How a potential on C5 polarizes the rest of cyclopentadienethione

Cyclopentadienethione, C₅H₄S, is the planar ring C(S)–CH–CH–CH–CH, numbered 1 to 5 in that order, with S6 on C1. The ring atoms lie on a circle in the yz plane, with z pointing from its centre to C1 and numbers increasing from +z towards +y, and outside bonds are radial. Its bonds, and their symmetric copies, are C1–C2 = 1.48, C2–C3 = 1.36, C3–C4 = 1.48, C1–S6 = 1.63 and C–H = 1.09 Å. Ĥ is the Coulomb Hamiltonian of 6 π electrons (44 more are frozen) in 6 orbitals: π₁² π₂² π₃² of Hartree–Fock (RHF) in cc-pVDZ, and the 3 virtual π combinations closest to the STO-3G space. Its rounded integrals define a finite-basis problem, not the continuum one. Energies are in Eh, with totals counted from E(RHF) = −589.152 Eh. The Fock levels are π₁ −0.519 (23% on C1), π₂ −0.373 (51% on S6), π₃ −0.331 (33% each on C2 and C5), π₄ 0.067 (33% on S6), π₅ 0.330 (35% on C1) and π₆ 0.341 (33% each on C3 and C4). Percentages are uncertified weights of orbitals on atoms and, below, of vectors in excitations i → a of the RHF determinant (only the largest are listed).

ψ is the lowest of 95 ¹A₁ states (in C₂v), with energy E₀. Let O_b be the number of π electrons on atom b, in Löwdin-orthogonalized projections of the valence STO-3G functions. Adding −εO_a to Ĥ, where a is C5, changes ⟨O_b⟩ by εR_b to first order. Bound R_b, first when b is C4. Bounds are rounded outwards. Widths are taken from the printed bounds; other table entries, intermediate steps and diagnostics use unrounded values.

As an exception, the self-response's ratio to the uncoupled one comes from the printed numbers. Its range is rounded outwards.

R_b = 2⟨f|K⁻¹|g⟩, where K = Ĥ − E₀, and f and g are the parts of O_aψ and O_bψ orthogonal to ψ. An untimed diagonalization, then verified, supplies ψ and the gap in K ⪰ Δ for each symmetry in which f has a part:
symmetry | states | lowest state | Δ | f consists of | ‖f‖ | ‖g‖ | ⟨f, g⟩
¹A₁ | 94 | 26% π₁ → π₄ | 0.285 | 43% π₃ → π₆ and 37% π₁ → π₅ | 0.395 | 0.3743 | −0.1299
¹B₂ | 80 | 68% π₃ → π₄ | 0.182 | 54% π₃ → π₅ and 22% π₁ → π₆ | 0.4242 | 0.4375 | −0.1369

For any x and y, with residuals r = f − Kx and s = g − Ky, J = ⟨f, y⟩ + ⟨x, s⟩ is off by ⟨r|K⁻¹|s⟩. As ‖2K⁻¹ − 1/Δ‖ ≤ 1/Δ, R_b lies in 2J + (⟨r, s⟩ ± ‖r‖‖s‖)/Δ, summed over symmetries (Barnsley–Robinson). With x = y = 0 this is (−0.1299 ± 0.3950×0.3743)/0.285 + (−0.1369 ± 0.4242×0.4375)/0.182 ≈ [−2.75, 0.34]. Taking x = f/ω, with f's mean excitation energy ω = 0.552 and 0.487, and y likewise, gives −1.0348 + (−0.002252 ± 0.05808×0.06577)/0.285 + (−0.01131 ± 0.1076×0.1121)/0.182 ≈ [−1.19, −1.02]. Later rows make J stationary in larger spaces: the span of O_cψ over all atoms c, or excitations of the determinant. Widths are relative to the uncertified R_b = −1.12.
x and y | dimension | ms | 2J | centre shift | ± | R_b | relative width | R_a
x = y = 0 | 0 | 1 | 0 | −1.208 | 1.538 | [−2.75, 0.34] | 276% | [0.00, 3.08]
x ∝ f, y ∝ g | 2 | 1 | −1.035 | −0.07 | 0.08 | [−1.19, −1.02] | 15% | [1.30, 1.46]
span of all O_cψ | 5 | 2 | −1.038 | −0.066 | 0.072 | [−1.18, −1.03] | 13% | [1.30, 1.45]
singles | 9 | 1 | −0.925 | −0.434 | 0.567 | [−1.93, −0.79] | 102% | [1.13, 2.28]
up to doubles | 54 | 1 | −0.942 | −0.432 | 0.501 | [−1.88, −0.87] | 90% | [1.18, 2.19]
up to triples | 119 | 2 | −1.115 | −0.0223 | 0.029 | [−1.167, −1.108] | 5.3% | [1.380, 1.441]
up to quadruples | 164 | 2 | −1.1171 | −0.017 | 0.0175 | [−1.152, −1.116] | 3.2% | [1.384, 1.419]
up to quintuples | 173 | 2 | −1.1212049 | −0.0000319 | 0.0000319 | [−1.121269, −1.121204] | 0.0058% | [1.388517, 1.388568]

Pooling the symmetries, with one gap and total norms, would make the doubles' interval 1.2 times as wide. The 5 vectors made from the correlated ψ give an interval 6.7 times narrower than the 54 excitations of the determinant.

For all atoms, beside the uncertified sum over uncoupled RHF orbitals:
b | bonds from C5 | ⟨f, g⟩ | uncoupled | x ∝ f, y ∝ g | span of all O_cψ | up to quintuples | first of all the trial spaces to fix the sign
C5 | 0 | 0.3360 | 1.520 | [1.30, 1.46] | [1.30, 1.45] | [1.388517, 1.388568] | x ∝ f, y ∝ g
C1 | 1 | −0.0489 | −0.058 | [−0.167, −0.105] | [−0.150, −0.116] | [−0.13187, −0.13161] | x ∝ f, y ∝ g
C4 | 1 | −0.2667 | −1.290 | [−1.19, −1.02] | [−1.18, −1.03] | [−1.121269, −1.121204] | x ∝ f, y ∝ g
C2 | 2 | −0.0239 | −0.219 | [−0.31, −0.14] | [−0.30, −0.15] | [−0.234785, −0.234734] | x ∝ f, y ∝ g
C3 | 2 | 0.0070 | 0.039 | [0.03, 0.19] | [0.03, 0.19] | [0.127614, 0.127679] | x ∝ f, y ∝ g
S6 | 2 | −0.0033 | 0.008 | [−0.059, 0.006] | [−0.047, −0.006] | [−0.02860, −0.02831] | span of all O_cψ

Alternation of the sign with the number of bonds provably fails at C2 and S6. The uncoupled estimate has the wrong sign at S6. By the best bounds on R_a, the self-response is 0.91 to 0.92 times the uncoupled one.